The equation of state of the Hubbard model on the Shastry–Sutherland lattice

Spin-½ electrons move on an infinite two-dimensional lattice with sites A, B, C and D in each cell. Each cell's bonds, with the far end's cell offset in brackets, are of two types:
  α (sides): A–B, A–C, B–D, C–D, B–A(1,0), D–C(1,0), C–A(0,1), D–B(0,1), with t = 1
  β (dimers): A–D, B–C(1,−1), with t = 1.5
Each site has five bonds.

  H = −Σ_bonds t T_ij + Σ_sites U d_i,

with T_ij = Σ_σ (c†_iσ c_jσ + h.c.), n_i = n_i↑ + n_i↓ and d_i = n_i↑ n_i↓. Here U = 8. Let e(n) be the ground-state energy per site at n electrons per site. What do bounds on it prove about the chemical potential, the charge gap at n = 3/4 and phase separation?

Bounds are rounded outwards (lower ones down, upper ones up), and the lines' intercepts down; a tiny safety margin can shift even round values. Percentages come from the printed numbers.

Lower bounds come from Anderson's argument. In a symmetry-averaged state equivalent terms have equal means, so one cell of H − μ Σ n_i has the same mean as any cluster operator h with the same total coefficient for each type of term. That mean is at least the lowest level of h over all particle numbers. All sites are equivalent. The coefficients are optimized on the sites A00 B00 C00 D00, and then on B01 C10 A11 B11 C11 D11 B12 C21, there with T_ij and S_i·S_j allowed on further pairs (S_i the spin at i), in 4 s a point. Sites are named by position, so B10 is site B of cell (1,0). Upper bounds are from mean-field states or strips in matrix-product states of bond dimension up to 64. The gap between the two is given relative to the energy that the upper bound gains over uncorrelated sites, filled at random so as to minimize just the on-site terms.

At n = 3/4, with sites numbered from 1 as listed, the coefficients on four sites, at μ = 2.21, round to
  h = −8(T_12 + T_13 + T_24 + T_34)/4 − 3 T_14 + 26.39(d_1 + d_4)/2 + 5.61(d_2 + d_3)/2 − 8.16(n_1 + n_4)/2 − 0.68(n_2 + n_3)/2.
With 0, 1, 2, … electrons the lowest levels are about 0.00, −8.94, −15.264, −15.298, −14.14, −10.98, −6.80, 2.20, 14.32. The proved minimum gives e ≥ [−15.2976 + 2.21 × 3]/4 ≥ −2.167.

The table's other lower bounds, including all those on 8 sites, come from separate certificates that are not shown. Unless stated otherwise, what follows uses the better lower bound in each row. Each certificate holds at every density, as a line of slope μ below e(n).
n | lower bound, 4 sites | lower bound, 8 sites | upper bound | uncorrelated sites | gap | the better bound's line
1/4 | −1.376 | −1.299 | −0.989 | 0 | 31% | −0.09 − 4.839n
1/2 | −2.407 | −1.770 | −1.346 | 0 | 32% | −1.294 − 0.952n
3/4 | −2.167 | −1.730 | −1.303 | 0 | 33% | −2.719 + 1.318n
1 | −1.139 | −0.974 | −0.714 | 0 | 36% | −5.799 + 4.825n
5/4 | 0.353 | 0.559 | 0.944 | 2.000 | 36% | −9.096 + 7.724n
3/2 | 2.695 | 2.740 | 2.922 | 4.000 | 17% | −11.507 + 9.498n
7/4 | 5.291 | 5.291 | 5.354 | 6.000 | 9.8% | −13.667 + 10.833n
Exactly, e(0) = 0 and e(2) = 8.

Since e is convex, its slopes on either side of n lie between those of any chords to a lower and a higher density. The best chords give:
  n = 1/4: μ ≥ (−1.299 − 0)/0.25 ≥ −5.20 and μ ≤ (−1.346 + 1.299)/0.25 ≤ −0.18
  n = 1/2: μ ≥ (−1.770 + 0.989)/0.25 ≥ −3.13 and μ ≤ (−1.303 + 1.770)/0.25 ≤ 1.87
  n = 3/4: μ ≥ (−1.730 + 0.989)/0.5 ≥ −1.49 and μ ≤ (−0.714 + 1.730)/0.25 ≤ 4.07
  n = 1: μ ≥ (−0.974 + 1.303)/0.25 ≥ 1.31 and μ ≤ (0.944 + 0.974)/0.25 ≤ 7.68
  n = 5/4: μ ≥ (0.559 + 0.714)/0.25 ≥ 5.09 and μ ≤ (2.922 − 0.559)/0.25 ≤ 9.46
  n = 3/2: μ ≥ (2.740 − 0.944)/0.25 ≥ 7.18 and μ ≤ (5.354 − 2.740)/0.25 ≤ 10.46
  n = 7/4: μ ≥ (5.291 − 2.922)/0.25 ≥ 9.47 and μ ≤ (8 − 5.291)/0.25 ≤ 10.84
The charge gap at n = 3/4, the jump of the slope, is at most 4.07 + 1.49 = 5.56. Chords cannot show that it is positive.

If two densities coexist, e is linear between them. That rules out these pairs, and any that enclose them:
  0 and 1/2: mixed with weights 1/2 and 1/2, they have energy at least −0.885, but e(1/4) ≤ −0.989;
  1/4 and 1: mixed with weights 1/3 and 2/3, they have energy at least −1.083, but e(3/4) ≤ −1.303;
  3/4 and 5/4: mixed with weights 1/2 and 1/2, they have energy at least −0.586, but e(1) ≤ −0.714;
  5/4 and 7/4: mixed with weights 1/2 and 1/2, they have energy at least 2.925, but e(3/2) ≤ 2.922;
  3/2 and 2: mixed with weights 1/2 and 1/2, they have energy at least 5.370, but e(7/4) ≤ 5.354.

At a given μ the density minimizes e − μn. A line a + sn and a trial value Φ of e − μn then require a + (s − μ)n ≤ Φ.
  At μ = −1.5 the state with n = 1/4 reaches −0.614, so n ≥ (−0.614 + 0.090)/(−4.839 + 1.5) ≥ 0.15 and n ≤ (−0.614 + 2.719)/(1.318 + 1.5) ≤ 0.75.
  At μ = 1.5 the state with n = 3/4 reaches −2.428, so n ≥ (−2.428 + 1.294)/(−0.952 − 1.5) ≥ 0.46 and n ≤ (−2.428 + 5.799)/(4.825 − 1.5) ≤ 1.02.
  At μ = 4.5 the state with n = 1 reaches −5.214, so n ≥ (−5.214 + 2.719)/(1.318 − 4.5) ≥ 0.78 and n ≤ (−5.214 + 9.096)/(7.724 − 4.5) ≤ 1.21.
  At μ = 7.5 the state with n = 5/4 reaches −8.431, so n ≥ (−8.431 + 5.799)/(4.825 − 7.5) ≥ 0.98 and n ≤ (−8.431 + 11.507)/(9.498 − 7.5) ≤ 1.54.